Grand potential of free fermions on the body-centred cubic lattice with two types of bond at T = 1

The infinite body-centred cubic lattice has a site at each integer (r₁,r₂,r₃). Sites that differ by (1,0,0), (0,1,0) or (0,0,1) share a bond of type 1, and those that differ by (1,1,1) share a bond of type 2. Spinless fermions hop with the one-particle matrix h, whose elements are −2 on type 1 and −1 on type 2, with site energies −1 measured from the chemical potential. With Boltzmann's constant 1, bound W = −1/2 − T ln 2 − Ω, where Ω is the grand potential per site.

Bounds are rounded outwards (lower ones down, upper ones up), and the gaps between them come from the printed numbers.

Over h's eigenvalues ε, Ω = ⟨ε⟩/2 − T⟨ln 2cosh(ε/2T)⟩. So W is the mean of g(x) = ln cosh((1/2)√x) over the spectrum of x = h². As a sum of T ln(1 + x/ν²) over Matsubara frequencies ν, g has derivatives of alternating sign. The largest absolute row sum of h is 15, so x ≤ 225.

Summing the squares in a row of hᵏ gives the diagonal of h²ᵏ.
h²: 6×2² + 3×1² = 27; h⁴: 27² + 6×12² + 6×8² + 18×4² + 2×2² + 2×1² = 2275; h⁶: 6×162² + 2×126² + 79² + 6×60² + 12×48² + 6×36² + 6×30² + 18×24² + 18×12² + 6×8² + 6×6² + 2×3² + 2×1² = 271461.

For k = 0, 1, …, the moments mₖ = ⟨xᵏ⟩ begin 1, 27, 2275, 271461, 38218419, 5940288097, 986937296269. The means of (225 − x)xᵏ begin 198, 3800, 240414, 22860306, 2658856178, 349627525556.

A Gauss, Radau or Lobatto rule replaces the spectrum by a few weighted nodes with the same moments up to order K, fixing none, one or both ends of x's range as nodes. The others are the roots of a polynomial that is orthogonal under the weight which vanishes at those ends. The rule integrates a Hermite interpolant of g, whose remainder has one sign, so rules with a node at 0 give lower bounds and the others upper bounds.
K = 1: Lobatto gives (22/25) g(0) + (3/25) g(225), so W ≥ 0.816.
   Gauss gives g(27), so W ≤ 1.911.
K = 2: Radau gives 0.6796 g(0) + (729/2275) g(2275/27), so W ≥ 1.248.
   Radau gives 0.96206 g(1900/99) + 0.037939 g(225) ≈ 1.4524 + 0.2582, so W ≤ 1.711.
K = 3: Lobatto gives 0.6131 g(0) + 0.37137 g(63.267) + 0.015576 g(225) ≈ 0 + 1.2197 + 0.1060, so W ≥ 1.325.
   Gauss, from the roots of 773x² − 105018x + 1076911, gives 0.8606 g(11.17) + 0.1394 g(124.7) ≈ 0.872 + 0.682, so W ≤ 1.554.
K = 4: Radau, from the roots of x² − 192.367x + 6154.56, gives 0.5257 g(0) + 0.4044 g(40.54) + 0.069862 g(151.83) ≈ 0 + 1.0078 + 0.3820, so W ≥ 1.389.
   Radau, from the roots of x² − 108.943x + 876.615, gives 0.81104 g(8.7492) + 0.181170 g(100.194) + 0.007786 g(225) ≈ 0.6784 + 0.7812 + 0.0530, so W ≤ 1.513.

Gaps are relative to the last row's midpoint, W ≈ 1.45, and some odd K are skipped.
K | W ≥ | W ≤ | gap/W
5 | 1.412 | 1.482 | 4.8%
6 | 1.428 | 1.469 | 2.8%
7 | 1.436 | 1.460 | 1.7%
8 | 1.441 | 1.456 | 1.0%
10 | 1.4457 | 1.4508 | 0.35%
12 | 1.4472 | 1.4492 | 0.14%
14 | 1.44781 | 1.44854 | 0.050%
These rules and 14 exact moments took 0.1 s. The high-temperature series begins 27/8 − 2275/192 + 90487/960 − 72190347/71680 ≈ −921.3, with growing terms. At K = 8, knowing only x ≤ 450 gives W ≤ 1.458, and having no ceiling W ≤ 1.460, which multiply the gap by 1.1 and 1.3.

Now reverse the hopping's sign on the (1,1,1) bonds.
h²: 6×2² + 3×1² = 27; h⁴: 27² + 6×8² + 24×4² + 2×2² + 2×1² = 1507; h⁶: 6×114² + 79² + 6×36² + 2×30² + 18×24² + 6×18² + 24×12² + 6×8² + 6×6² + 2×3² + 2×1² = 110181.
The moments become 1, 27, 1507, 110181, 9349299, 871096417, …, first differing at m₂. With the same K for both models, it takes K = 4 to prove that this lowers Ω, by W ≥ 1.581 against the old bound, W ≤ 1.513.